Vibrational levels v = 0 to 7 of ²⁸Si¹³C⁻

The ²Σ⁺ state of ²⁸Si¹³C⁻, not rotating and with electron spin ignored, is modelled in cm⁻¹ on the whole line by

H = −5.488 d²/dx² + V, V = 44370y² − 600y³ − 200y⁴ − 100y⁵ + 900y⁶, y = 1 − e⁻ˣ < 1.

Here x = 1.7(r − 1.691) for a bond length r in Å, and the reduced mass 8.8773 u gives the kinetic coefficient K = 5.488. V was fitted to CCSD(T)/def2-TZVPPD energies from 1.45 to 2.02 Å (rms error 0.9 cm⁻¹ about its unrounded minimum) and made to keep a single well outside that range; the rounded numbers define H.

Enclose the eigenvalues E₀ < … < E₇. Could a single Morse curve have these 8 levels? All claims are about this model, not about experiment.

Bounds, including derived ones and any figure marked "at least", are rounded outwards (lower ones down, upper ones up). Unless stated otherwise, widths and differences come from the printed numbers.

A lower bound on E₇ from a trial function needs one on E₈ first. The Morse curve M = 44080(y − 0.0004)² − 1 lies under V, since V − M ≈ 0.9929 + 35.26y + 290y² − 600y³ − 200y⁴ − 100y⁵ + 900y⁶ is never negative for y ≤ 1 (Sturm's theorem). Its levels, 983.2956(v + ½) − 5.488(v + ½)² − 1, are lower bounds by the min–max principle: E₀ ≥ 489.2, E₁ ≥ 1461.5, E₂ ≥ 2422.9, E₃ ≥ 3373.3, E₄ ≥ 4312.6, E₅ ≥ 5241.1, E₆ ≥ 6158.5, E₇ ≥ 7065.0 and E₈ ≥ 7960.5.

As trial functions take φ_v = exp(−(89.34 − v)x − 89.9e⁻ˣ) L_v^(178.68 − 2v)(179.8e⁻ˣ), with L a Laguerre polynomial. They are the eigenfunctions of a Morse curve close to 44354(y − 0.000667)², and their mean energies ε and variances σ² are rational. Kato's inequalities, ε − σ²/(β − ε) ≤ E_v ≤ ε + σ²/(ε − α) for E_(v−1) ≤ α < ε < β ≤ E_(v+1), pass each level's best bound so far to its neighbour. Going down, the first step is 7086.1154 − 75.09/(7960.5 − 7086.1154) for E₇. Going up from E₀ ≤ 492.067, the first step is 1467.7142 + 31.63/975.6472 for E₁.

v | ε | σ² | lower | upper
0 | 492.0663 | 13.77 | 492.052 | 492.067
1 | 1467.7142 | 31.63 | 1467.681 | 1467.747
2 | 2432.1181 | 34.29 | 2432.082 | 2432.154
3 | 3385.2967 | 29.43 | 3385.265 | 3385.328
4 | 4327.2683 | 24.41 | 4327.242 | 4327.295
5 | 5258.0506 | 26.14 | 5258.022 | 5258.079
6 | 6177.6607 | 41.07 | 6177.615 | 6177.706
7 | 7086.1154 | 75.09 | 7086.029 | 7086.199

Lehmann's method uses all functions at once: if (H − λ)(H − 7960.5) is negative on a j-dimensional space, at least j levels lie between λ and 7960.5, and as at most 8 lie below that, E_(8−j) > λ. Take exp(−(82.34 + k)x − 89.9e⁻ˣ) for k = 0, …, N − 1, which span φ₀ to φ₇ at N = 8. With Ritz values from above, the widths for some of the levels, in parts per million of the fundamental (975.7 cm⁻¹), are as follows. The first row is the table above, and the others are taken before rounding. Only the first row's time includes optimizing the exponents.

functions | E₀ | E₁ | E₃ | E₅ | E₆ | E₇ | time
one each | 15 | 68 | 65 | 58 | 93 | 170 | 700 ms
N = 8 | <0.001 | <0.001 | 0.085 | 6.3 | 16 | 69 | 8 ms
N = 12 | <0.001 | <0.001 | <0.001 | <0.001 | 0.0076 | 0.31 | 10 ms
N = 16 | <0.001 | <0.001 | <0.001 | <0.001 | <0.001 | <0.001 | 20 ms

For v = 2, 3 and 4, ε is provably below E_v (by up to 0.0037), so the mean alone would have been a false upper bound. The best of these enclosures for ²⁸Si¹³C⁻, rounded outwards, are:

v | E_v | E_v − 2E_(v−1) + E_(v−2)
0 | [492.05246, 492.05247] | –
1 | [1467.70998, 1467.70999] | –
2 | [2432.11970, 2432.11971] | [−11.24782, −11.24778]
3 | [3385.30039, 3385.30040] | [−11.22905, −11.22901]
4 | [4327.27029, 4327.27030] | [−11.21081, −11.21077]
5 | [5258.04717, 5258.04718] | [−11.19304, −11.19300]
6 | [6177.64833, 6177.64834] | [−11.17574, −11.17570]
7 | [7086.09056, 7086.09057] | [−11.15895, −11.15891]

A Morse spectrum has equal second differences, so these levels are not one. Extrapolating it from the lowest three gives 21E₂ − 35E₁ + 15E₀ for v = 7. That lies in [7085.45095, 7085.45166], and is too low by at least 0.63 cm⁻¹.

Gaps and ratios use the printed bounds unless stated. Intermediate decimals and uncertified values are each rounded from full precision.